Critical couplings of the finite-range well 1 − 2r² + 2r⁴ in two dimensions, from Birman–Schwinger traces

In the continuum in two dimensions, H = −∇² − g v(r) (ħ = 1, mass ½), with v(r) = 1 − 2r² + 2r⁴ for r < 1 and v = 0 beyond. Bound states with |m| = 1 appear at couplings g₁ < g₂ < …. Bound the first two from the sums Tₙ = Σⱼ gⱼ⁻ⁿ, then repeat for |m| = 2 and for |m| = 3.

Bounds are rounded outwards (lower ones down, upper ones up). Percentages come from the printed numbers.

At zero energy the radial function is r f, with f″ + 3f′/r = −g v f and f(0) = 1. It joins 1/r at r = 1 when the Jost function D(g) = f(1) + f′(1)/2 vanishes. In f = Σ(−g)ⁿfₙ, with f₀ = 1, the step from v fₙ to fₙ₊₁ turns r^p into r^(p+2)/((p + 2)(p + 4)). With D = Σ(−g)ⁿdₙ, so that dₙ₊₁ = ∫₀¹ r v fₙ dr/2:

v f₀ = 1 − 2r² + 2r⁴
f₁ = r²/8 − r⁴/12 + r⁶/24
d₁ = 1/4 − 1/4 + 1/6 = 1/6 ≈ 0.1666667
v f₁ = r²/8 − r⁴/3 + 11r⁶/24 − r⁸/4 + r¹⁰/12
f₂ = r⁴/192 − r⁶/144 + 11r⁸/1920 − r¹⁰/480 + r¹²/2016
d₂ = 1/64 − 1/36 + 11/384 − 1/80 + 1/288 = 43/5760 ≈ 0.007465278
v f₂ = r⁴/192 − 5r⁶/288 + 173r⁸/5760 − 79r¹⁰/2880 + 65r¹²/4032 − 13r¹⁴/2520 + r¹⁶/1008
f₃ = r⁶/9216 − r⁸/4608 + 173r¹⁰/691200 − 79r¹²/483840 + 65r¹⁴/903168 − 13r¹⁶/725760 + r¹⁸/362880
d₃ = 7613/50803200 ≈ 0.0001498528
d₄ ≈ 1.694091×10⁻⁶, d₅ ≈ 1.225788×10⁻⁸, d₆ ≈ 6.158450×10⁻¹¹

Decimals are shown rounded, and later steps use unrounded values. D is the determinant Π(1 − g/gⱼ) of a positive kernel, so T₁ = d₁, T₂ = d₁T₁ − 2d₂, and so on by Newton's identities:

T₂ = 1/36 − 43/2880 = 37/2880 ≈ 0.01284722
T₃ = 37/17280 − 43/34560 + 7613/16934400 = 7601/5644800 ≈ 0.001346549
T₄ = 7601/33868800 − 1591/16588800 + 7613/304819200 − 1090619/160944537600 ≈ 0.0001467159
T₅ ≈ 0.00001610441, T₆ ≈ 1.770487×10⁻⁶

Positivity means Tₙ^(−1/n) < g₁ < Tₙ₋₁/Tₙ. By Bonferroni's inequalities, the first zero of D cut off at order n is a lower bound for odd n and an upper one for even n. A validated node count gives 9.0920192 < g₁ < 9.0920193, and brackets give each printed bound's relative error, from the middle of that interval.

n | Tₙ^(−1/n) | Tₙ₋₁/Tₙ | zero at order n
1 | 6.00 (34%) | none | 6.00 (34%)
2 | 8.82 (3.0%) | 12.98 (43%) | none
3 | 9.055 (0.41%) | 9.55 (5.0%) | 8.93 (1.8%)
4 | 9.0861 (0.065%) | 9.178 (0.95%) | 9.104 (0.13%)
5 | 9.0909 (0.012%) | 9.111 (0.21%) | 9.09148 (0.0059%)
6 | 9.09182 (0.0022%) | 9.0961 (0.045%) | 9.092038 (0.00021%)

Four traces also define a 2×2 Ritz problem, (T₁ − gT₂)(T₃ − gT₄) = (T₂ − gT₃)², or g² − 99.77045g + 828.1217 = 0. Its roots G₁ ≈ 9.13705 and G₂ ≈ 90.633 give g₁ ≤ 9.138, 1.9 times closer than T₃/T₄, and g₂ ≤ 90.7. Taking G₂⁻⁴ ≈ 1.48×10⁻⁸ out of T₄ raises that trace's bound from 9.08616 to g₁ ≥ 9.08639, which removes 3.9% of its error. Taking G₁⁻² ≈ 0.011978 out of T₂ gives g₂ ≥ 33.9, which is 17% below the node count's g₂ ≈ 40.612.

For |m| = 2, the divisor is (p + 2)(p + 6) and D = f(1) + f′(1)/4:
v f₀ = 1 − 2r² + 2r⁴
f₁ = r²/12 − r⁴/16 + r⁶/30
d₁ = 1/8 − 1/8 + 1/12 = 1/12 ≈ 0.08333333
v f₁ = r²/12 − 11r⁴/48 + 13r⁶/40 − 23r⁸/120 + r¹⁰/15
f₂ = r⁴/384 − 11r⁶/2880 + 13r⁸/3840 − 23r¹⁰/16800 + r¹²/2880
d₂ = 1/192 − 11/1152 + 13/1280 − 23/4800 + 1/720 = 139/57600 ≈ 0.002413194
v f₂ = r⁴/384 − 13r⁶/1440 + 187r⁸/11520 − 3181r¹⁰/201600 + 1987r¹²/201600 − 173r¹⁴/50400 + r¹⁶/1440
f₃ = r⁶/23040 − 13r⁸/138240 + 187r¹⁰/1612800 − 3181r¹²/38707200 + 1987r¹⁴/50803200 − 173r¹⁶/16128000 + r¹⁸/570240
d₃ = 7213/203212800 ≈ 0.00003549481
d₄ ≈ 3.156748×10⁻⁷
T₂ = 1/144 − 139/28800 = 61/28800 ≈ 0.002118056
T₃ = 61/345600 − 139/691200 + 7213/67737600 = 1849/22579200 ≈ 0.00008188953
T₄ ≈ 6.824127×10⁻⁶ − 5.111280×10⁻⁶ + 2.957901×10⁻⁶ − 1.262699×10⁻⁶ ≈ 3.408049×10⁻⁶
Then g² − 215.7040g + 4561.507 = 0, so 23.275 ≤ g₁ ≤ 23.77 and, from T₂, 53.6 ≤ g₂ ≤ 192.

For |m| = 3, the divisor is (p + 2)(p + 8) and D = f(1) + f′(1)/6:
v f₀ = 1 − 2r² + 2r⁴
f₁ = r²/16 − r⁴/20 + r⁶/36
d₁ = 1/12 − 1/12 + 1/18 = 1/18 ≈ 0.05555556
v f₁ = r²/16 − 7r⁴/40 + 91r⁶/360 − 7r⁸/45 + r¹⁰/18
f₂ = r⁴/640 − 7r⁶/2880 + 13r⁸/5760 − 7r¹⁰/7200 + r¹²/3888
d₂ = 1/384 − 7/1440 + 91/17280 − 7/2700 + 1/1296 = 77/64800 ≈ 0.001188272
v f₂ = r⁴/640 − r⁶/180 + 59r⁸/5760 − 149r¹⁰/14400 + 2611r¹²/388800 − 239r¹⁴/97200 + r¹⁶/1944
f₃ = r⁶/46080 − r⁸/20160 + 59r¹⁰/921600 − 149r¹²/3110400 + 373r¹⁴/15552000 − 239r¹⁶/34214400 + r¹⁸/839808
d₃ = 289/20995200 ≈ 0.00001376505
d₄ ≈ 1.006366×10⁻⁷
T₂ = 1/324 − 77/32400 = 23/32400 ≈ 0.0007098765
T₃ = 23/583200 − 77/1166400 + 289/6998400 = 103/6998400 ≈ 0.00001471765
T₄ ≈ 8.1764721×10⁻⁷ − 8.4352614×10⁻⁷ + 7.6472506×10⁻⁷ − 4.0254621×10⁻⁷ ≈ 3.362999×10⁻⁷
Then g² − 372.2781g + 14181.34 = 0, so 41.52 ≤ g₁ ≤ 43.1 and, from T₃, 76 ≤ g₂ ≤ 330.

In these two cases node counts give g₁ ≈ 23.351 and 41.801, and g₂ ≈ 69.865 and 105.94, so g₂/g₁ goes from 4.47 to 2.99 and 2.53. Bargmann's 1/T₁ now falls short of g₁ by 49% and 57%, and T₂^(−1/2) by 6.9% and 10%. These intervals don't order the second |m| = 1 level and the first |m| = 3 level, which the node count puts at g ≈ 40.612 and 41.801.